Barta bounds for the 2pπ level of PN²¹⁺ at R = 0.8

An electron in ℝ³ has H = −½Δ − 15/r_A − 7/r_B in atomic units, with A and B fixed 0.8 apart. With ξ = (r_A+r_B)/0.8 and η = (r_B−r_A)/0.8, 2pπ is ρe^(iφ)f(ξ)g(η), in cylindrical ρ and φ, where f has no node and g has no node. We enclose its energy E without any integral.

Bounds are rounded outwards (lower ones down, upper ones up). Gaps come from the printed bounds.

The atomic ψ = ρe^(iφ)exp(−(15/2)r_A) has Hψ/ψ = −225/8 − 7/r_B, which has no floor. With both cusps, ρe^(iφ)exp(−(15/2)r_A − (7/2)r_B) has Hψ/ψ = −137/4 − (105/4)cos θ, where AB subtends θ at the electron, so −121/2 ≤ E ≤ −8.

For E = −(25/8)p², 2r_Ar_B(H−E) acts on fg as the sum of
X = −(ξ²−1)∂² − 4ξ∂ + p²(ξ²−1) − 17.6ξ and Y = −(1−η²)∂² + 4η∂ + p²(1−η²) − 6.4η.
X's lowest eigenvalue α and Y's lowest β grow with p and cancel at 2pπ, so α + β ≥ 0 at some p proves E ≥ −(25/8)p². By Barta's inequality they lie within the ranges of Xf/f and Yg/g for positive trial functions.

From below, take p = 3.44, t = (ξ−1)/(ξ+1) in [0,1), and f = (ξ+1)^(0.56) e^(−3.44ξ)h(t). Then Xf/f has the term (6.88×2.56 − 17.6)ξ ≥ 0.0128, and the rest is −4.9728 − 0.8736t − [t(1−t)²h″ + (2 − 14.64t − 1.12t²)h′]/h. Put h = exp(∫v dt) with v = 0.06. That makes the rest
−5.0928 + 0.0012t + 0.0744t² − 0.0036t³,
which runs from −5.0928 at t = 0 to −5.0208 at 1. Adding the ξ term's 0.0128, α ≥ −5.080.
Put g = exp(∫v dη) with v = 2.16 + 1.28η − 0.56η². Then Yg/g = 11.8336 − 6.4η − 11.8336η² − (1−η²)(5.9456 + 4.4096η − 0.7808η² − 1.4336η³ + 0.3136η⁴) + 4η(2.16 + 1.28η − 0.56η²)
= 5.888 − 2.1696η + 0.0128η² + 3.6032η³ − 1.0944η⁴ − 1.4336η⁵ + 0.3136η⁶,
whose turning and end values are 5.1200 at η = −1, 6.5231 at −0.44, 5.1304 at 0.60, 5.1774 at 0.87 and 5.1200 at 1. So β ≥ 5.120, α + β ≥ 0.04, and E ≥ −(25/8)(3.44)² ≥ −36.98. Here and below, coefficients are shown rounded, but each step and value uses the exact ones.

From above, take p = 3.41, and f = (ξ+1)^(0.58) e^(−3.41ξ)h(t). Then Xf/f has the term (6.82×2.58 − 17.6)ξ ≤ −0.0044, and the rest is −5.1156 − 0.9164t − [t(1−t)²h″ + (2 − 14.48t − 1.16t²)h′]/h. Put h = exp(∫v dt) with v = 0.06. That makes the rest
−5.2356 − 0.0512t + 0.0768t² − 0.0036t³,
whose turning and end values are −5.2356 at t = 0, −5.2443 at 0.34 and −5.2136 at 1. Adding the ξ term's −0.0044, α ≤ −5.218.
Put g = exp(∫v dη) with v = 2.44 + 0.65η − 0.21η². Then Yg/g = 11.6281 − 6.4η − 11.6281η² − (1−η²)(6.6036 + 2.752η − 0.6023η² − 0.273η³ + 0.0441η⁴) + 4η(2.44 + 0.65η − 0.21η²)
= 5.0245 + 0.608η − 1.8222η² + 2.185η³ − 0.6464η⁴ − 0.273η⁵ + 0.0441η⁶,
whose turning and end values are 0.0800 at η = −1, 5.1268 at 0.91 and 5.1200 at 1. So β ≤ 5.127, α + β ≤ −0.091, and E ≤ −(25/8)(3.41)² ≤ −36.33.

At p = 3.44, α's floor −5.080 becomes −5.84 without the coefficient 0.06. At p = 3.44, β's floor 5.120 becomes −3.52 without the coefficient 2.16, 0.00 without the coefficient 1.28 and 2.88 without the coefficient −0.56. Without (ξ+1)^(0.56), Xf/f would fall like −3.84ξ and give no bound.

Tuning p and the polynomials in the two exponents, of the listed degrees in t and η, gives these bounds on E. It starts from a fit to the finite-difference results below. The slack is how far the floors lie under α and β at the true p.
degrees | lower | upper | gap/(−E) | slack under α, β | time
0, 0 | −104 | −23 | 221% | 0.8, 12 | 2 ms
0, 1 | −60.6 | −35.9 | 67% | 0.8, 5 | 20 ms
1, 2 | −37.9 | −36.5 | 3.8% | 0.0005, 0.5 | 60 ms
1, 3 | −36.86 | −36.62 | 0.65% | 0.0005, 0.08 | 60 ms
2, 4 | −36.687 | −36.661 | 0.071% | 2×10⁻⁵, 0.007 | 60 ms
3, 6 | −36.6706 | −36.6685 | 0.0057% | <10⁻⁶, 0.0002 | 90 ms
4, 8 | −36.67015 | −36.66979 | 0.00098% | <10⁻⁶, 9×10⁻⁵ | 0.1 s

Finite differences, uncertified, give E ≈ −36.6699 and α = −β ≈ −5.157. At degree 3, the best Yg/g touches its floor at −1.00 (weight 0.01), 0.59 (weight 0.75) and 1.00 (weight 0.24), the weights being the Lagrange multipliers of the search for the highest floor. As a distribution these have ⟨η⟩ = 0.67 and ⟨η²⟩ = 0.51, against the true 0.67 and 0.51.